An image state outside a dielectric

The image charge is 0.5, and its plane lies β = 1 behind the wall, so v = 0.125/(z + 1). In atomic units H = −½ d²/dz² + V on the continuum z > 0, with a hard wall at 0 and V = −v. Enclose E, the third level.

Bounds are rounded outwards (lower ones down, upper ones up), and coefficients so as to lower each tangent and raise the parabola. Gaps and percentages come from the printed numbers.

Near 0, v ≈ 0.125 − 0.125z, and far out v ≈ 0.125/z − 0.125/z². Since V ≥ −0.125/z, the Coulomb level with two nodes, n = 3, gives E ≥ −0.125²/(2·3²) = −1/1152. V is convex in 1/z, so it lies above its tangent at z = 74, −0.000023 − 0.1217/z. Hence E ≥ −0.000023 − 0.1217²/(2·3²) ≥ −0.000846. V is concave in z², so it lies below the parabola −0.000776 + 0.000000004484z² that touches at z = 240. Its frequency is ω = √0.000000008968, so E ≤ −0.000776 + 5.5ω ≤ −0.000255.

Some values, each from the unrounded v:
z | z·v | V | tangent | parabola
4 | 0.100 | −0.0250 | −0.0304 | −7.76e-4
10 | 0.114 | −0.0114 | −0.0122 | −7.76e-4
30 | 0.121 | −0.00403 | −0.00408 | −7.72e-4
60 | 0.123 | −0.00205 | −0.00205 | −7.60e-4
90 | 0.124 | −0.00137 | −0.00138 | −7.40e-4
100 | 0.124 | −0.00124 | −0.00124 | −7.31e-4
200 | 0.124 | −6.22e-4 | −6.32e-4 | −5.97e-4
300 | 0.125 | −4.15e-4 | −4.29e-4 | −3.72e-4
600 | 0.125 | −2.08e-4 | −2.26e-4 | 8.38e-4

Temple's E ≥ ⟨H⟩ − variance/(ρ − ⟨H⟩) needs a floor ρ under all but three levels. The tangent at z = 130, with n = 4, gives −0.0000073 − 0.1231²/(2·4²) ≥ −0.0004809. That is used as ρ.

Lehmann's and Ritz's bounds from z (1 + αz)exp(−αz), with a geometric sequence of α chosen afresh in each row. The moments (uncertified) are Ritz's, and the variance is that of the mixture with the highest Temple bound. Gaps are relative to the binding at the best upper bound.
functions | first α | ratio | ⟨z⟩ | ⟨v⟩ | variance | lower | upper | gap/binding | seconds, given the α
3 | 0.02 | 2 | 161 | 9.79e-4 | 5.9e-8 | −0.00097 | −0.00070 | 0.35 | 0.01
4 | 0.02 | 1.5 | 124 | 0.00132 | 3.1e-8 | −0.00087 | −0.00075 | 0.15 | 0.02
5 | 0.02 | 1.5 | 119 | 0.00149 | 2.9e-8 | −0.000850 | −0.000773 | 0.099 | 0.02
7 | 0.03 | 1.5 | 122 | 0.00148 | 7.9e-9 | −0.000803 | −0.000779 | 0.031 | 0.02
10 | 0.02 | 1.5 | 119 | 0.00150 | 2.7e-10 | −0.00078161 | −0.00078080 | 0.0010 | 0.03
14 | 0.009 | 1.5 | 119 | 0.00150 | 3.7e-12 | −0.000780888 | −0.000780876 | 1.5e-5 | 0.03
19 | 0.02 | 1.3 | 119 | 0.00150 | 1.9e-14 | −0.000780878515 | −0.000780878458 | 7.3e-8 | 0.05

So −0.000780878515 ≤ E ≤ −0.000780878458. Half of the variance comes from z < 49 with three functions, and from z < 260 with 19. Relative to the binding energy, the earlier lower bounds fall short of the best upper one by 11% (Coulomb) and 8.3% (tangent). The state is bound by about 21.2 meV, 6.3 nm above the wall on average.

Some low levels:
level | tangent | parabola | lower | upper
1 | −0.00639 | −0.00313 | −0.00579172 | −0.00579143
2 | −0.001844 | −0.000624 | −0.00167027 | −0.00167025
3 | −0.000846 | −0.000255 | −0.00078088 | −0.00078087
4 | −0.0004809 | −0.0001382 | −0.00045094 | −0.00045073
The first two levels' upper bounds give binding energies in the ratio 3.5, against 4 for 1/z.